Four particles on a line with contact forces, of masses 3, 1, 1 and 3

In the 1D continuum (ħ = 1), four particles with masses 3, 1, 1 and 3 have
H = p₁²/6 + p₂²/2 + p₃²/2 + p₄²/6 − 2δ(x₁₂) − 4δ(x₁₃) − δ(x₁₄) − 2δ(x₂₃) + δ(x₂₄) − 2δ(x₃₄).
E is the bottom of the spectrum at zero total momentum, with no exchange symmetry imposed. Here xᵢⱼ = xᵢ − xⱼ.

Final and intermediate bounds are rounded outwards (lower ones down, upper ones up). Percentage gaps come from the printed bounds.

1. Pairs. If the momentum k is conjugate to a separation x, the lowest level of ak² − gδ(x) is −g²/(4a). A sum of such terms is at least the sum of their minima, and repulsions can be dropped. If each particle splits its kinetic energy equally among its attractive pairs, they get a = 11/36, 2/9, 5/36, 5/12, 1/4, and E ≥ −(4/(11/36) + 16/(2/9) + 1/(5/36) + 4/(5/12) + 4/(1/4))/4 = −1621/55 ≥ −29.48.

2. Local energy. The kinks of ψ = exp(−(1/4)(6|x₁₂| + 12|x₁₃| + 6|x₁₄| + 4|x₂₃| − 3|x₂₄| + 6|x₃₄|)) cancel every δ. With the particles in a given order, ψ decays along each gap at a rate that sums the coefficients across it. Let Q = Σ (change of rate at a particle)²/(its mass). With rates in units of 1/4, Hψ/ψ = −(1/32)Q. Up to symmetry the orders are
1234: rates 24, 19, 9; Q = 24²/3 + 5² + 10² + 9²/3 = 344
1243: rates 24, 19, 22; Q = 24²/3 + 5² + 3²/3 + 22² = 704
1324: rates 24, 22, 9; Q = 24²/3 + 2² + 13² + 9²/3 = 392
1342: rates 24, 22, 7; Q = 24²/3 + 2² + 15²/3 + 7² = 320
1423: rates 24, 21, 22; Q = 24²/3 + 3²/3 + 1² + 22² = 680
1432: rates 24, 21, 7; Q = 24²/3 + 3²/3 + 14² + 7² = 440
2134: rates 7, 19, 9; Q = 7² + 12²/3 + 10² + 9²/3 = 224
2143: rates 7, 19, 22; Q = 7² + 12²/3 + 3²/3 + 22² = 584
2314: rates 7, 21, 9; Q = 7² + 14² + 12²/3 + 9²/3 = 320
2413: rates 7, 22, 22; Q = 7² + 15²/3 + 22² = 608
3124: rates 22, 22, 9; Q = 22² + 13² + 9²/3 = 680
3214: rates 22, 21, 9; Q = 22² + 1² + 12²/3 + 9²/3 = 560
By Barta's inequality the worst order, 1243, gives E ≥ −(1/32)·704 = −22.

3. The same ψ as a trial state. An order's weight is its relative multiplicity (1 unless marked) over the product of its rates:
Σ weights = 1/4104 + 1/10032 + 1/4752 + 1/3696 + 1/11088 + 1/3528 + 1/1197 + 1/2926 + 1/1323 + 1/3388 + 1/4356 + 1/4158 ≤ 0.0038963,
Σ weights·Q = 344/4104 + 704/10032 + 392/4752 + 320/3696 + 680/11088 + 440/3528 + 224/1197 + 584/2926 + 320/1323 + 608/3388 + 680/4356 + 560/4158 ≥ 1.6079,
so E ≤ −(1/32)·1.6079/0.0038963 ≤ −12.89.

Result: −22 ≤ E ≤ −12.89. Relative to the trial state's total binding, 12.89, the gaps are 129% (equal shares) and 70.7% (local energy). Orders equivalent to 1243 hold 2.6% of ψ², and those equivalent to 2134, with the largest weight, hold 21.4%.

The same argument bounds each pair of fragments. Their largest Q (0 for one without attraction) add up to one of these values, each shown for one split:
234 and 1: 10² + 7² + 3²/3 = 152
134 and 2: 18²/3 + 18² = 432
124 and 3: 12²/3 + 9² + 3²/3 = 132
123 and 4: 18²/3 + 2² + 16² = 368
34 and 12: 6² + 6²/3 + 6²/3 + 6² = 96
24 and 13: 12²/3 + 12² = 192
23 and 14: 4² + 4² + 6²/3 + 6²/3 = 56
So the break-up threshold is at least −(1/32)·432 = −13.5, which is too low for −12.89 to prove binding.

Second case. Four particles with masses 1, 1, 3 and 3 have
H = p₁²/2 + p₂²/2 + p₃²/6 + p₄²/6 − 4δ(x₁₂) − 6δ(x₁₃) − 6δ(x₁₄) − 6δ(x₂₃) − 6δ(x₂₄) − δ(x₃₄).

1. Pairs. If each particle splits its kinetic energy equally among its pairs, they get a = 1/3, 2/9, 2/9, 2/9, 2/9, 1/9, and E ≥ −(16/(1/3) + 4·36/(2/9) + 1/(1/9))/4 = −705/4 ≥ −176.3.

2. Local energy. The kinks of ψ = exp(−(1/2)(4|x₁₂| + 9|x₁₃| + 9|x₁₄| + 9|x₂₃| + 9|x₂₄| + 3|x₃₄|)) cancel every δ. With rates in units of 1/2, Hψ/ψ = −(1/8)Q. Up to symmetry, with relative multiplicities marked ×, the orders are
1234 (×2): rates 22, 36, 21; Q = 22² + 14² + 15²/3 + 21²/3 = 902
1324 (×2): rates 22, 25, 21; Q = 22² + 3²/3 + 4² + 21²/3 = 650
1342: rates 22, 25, 22; Q = 22² + 3²/3 + 3²/3 + 22² = 974
3124: rates 21, 25, 21; Q = 21²/3 + 4² + 4² + 21²/3 = 326
By Barta's inequality the worst order, 1342, gives E ≥ −(1/8)·974 = −487/4 ≥ −121.8.

3. The same ψ as a trial state.
Σ weights = 2/16632 + 2/11550 + 1/12100 + 1/11025 ≤ 0.00046676,
Σ weights·Q = 1804/16632 + 1300/11550 + 974/12100 + 326/11025 ≥ 0.33108,
so E ≤ −(1/8)·0.33108/0.00046676 ≤ −88.6.

Result: −121.8 ≤ E ≤ −88.6. Relative to the trial state's total binding, 88.6, the gaps are 99.0% (equal shares) and 37.5% (local energy). Orders equivalent to 1342 hold 17.7% of ψ², and those equivalent to 1324, with the largest weight, hold 37.1%.

The same argument bounds each pair of fragments. Their largest Q add up to one of these values, each shown for one split:
234 and 1: 18² + 6²/3 + 12²/3 = 384
124 and 3: 13² + 13² = 338
34 and 12: 3²/3 + 3²/3 + 4² + 4² = 38
24 and 13: 9² + 9²/3 + 9² + 9²/3 = 216
So the break-up threshold is at least −(1/8)·384 = −48, and the cluster is bound by at least 40.6.

Third case. Four particles with masses 1, 1, 3 and 3 have
H = p₁²/2 + p₂²/2 + p₃²/6 + p₄²/6 − 3δ(x₁₂) − 2δ(x₁₃) − 2δ(x₁₄) − 2δ(x₂₃) − 2δ(x₂₄) − 2δ(x₃₄).

1. Pairs. If each particle splits its kinetic energy equally among its pairs, they get a = 1/3, 2/9, 2/9, 2/9, 2/9, 1/9, and E ≥ −(9/(1/3) + 4·4/(2/9) + 4/(1/9))/4 = −33.75.

2. Local energy. The kinks of ψ = exp(−(3/2)(|x₁₂| + |x₁₃| + |x₁₄| + |x₂₃| + |x₂₄| + 2|x₃₄|)) cancel every δ. With rates in units of 3/2, Hψ/ψ = −(9/8)Q. Up to symmetry, with relative multiplicities marked ×, the orders are
1234 (×2): rates 3, 4, 4; Q = 3² + 1² + 4²/3 = 46/3
1324 (×2): rates 3, 5, 4; Q = 3² + 2²/3 + 1² + 4²/3 = 50/3
1342: rates 3, 5, 3; Q = 3² + 2²/3 + 2²/3 + 3² = 62/3
3124: rates 4, 5, 4; Q = 4²/3 + 1² + 1² + 4²/3 = 38/3
By Barta's inequality the worst order, 1342, gives E ≥ −(9/8)·(62/3) = −23.25.

3. The same ψ as a trial state.
Σ weights = 2/48 + 2/60 + 1/45 + 1/80 = 79/720 ≤ 0.10973,
Σ weights·Q = (92/3)/48 + (100/3)/60 + (62/3)/45 + (38/3)/80 = 1957/1080 ≥ 1.8120,
so E ≤ −(9/8)·1.8120/0.10973 ≤ −18.57.

Result: −23.25 ≤ E ≤ −18.57. Relative to the trial state's total binding, 18.57, the gaps are 81.7% (equal shares) and 25.2% (local energy). Orders equivalent to 1342 hold 20.3% of ψ², and those equivalent to 1234, with the largest weight, hold 38.0%.

The same argument bounds each pair of fragments. Their largest Q add up to one of these values, each shown for one split:
234 and 1: 2² + 1²/3 + 3²/3 = 22/3
124 and 3: 2² + 2² = 8
34 and 12: 2²/3 + 2²/3 + 1² + 1² = 14/3
24 and 13: 1² + 1²/3 + 1² + 1²/3 = 8/3
So the break-up threshold is at least −(9/8)·8 = −9, and the cluster is bound by at least 9.57.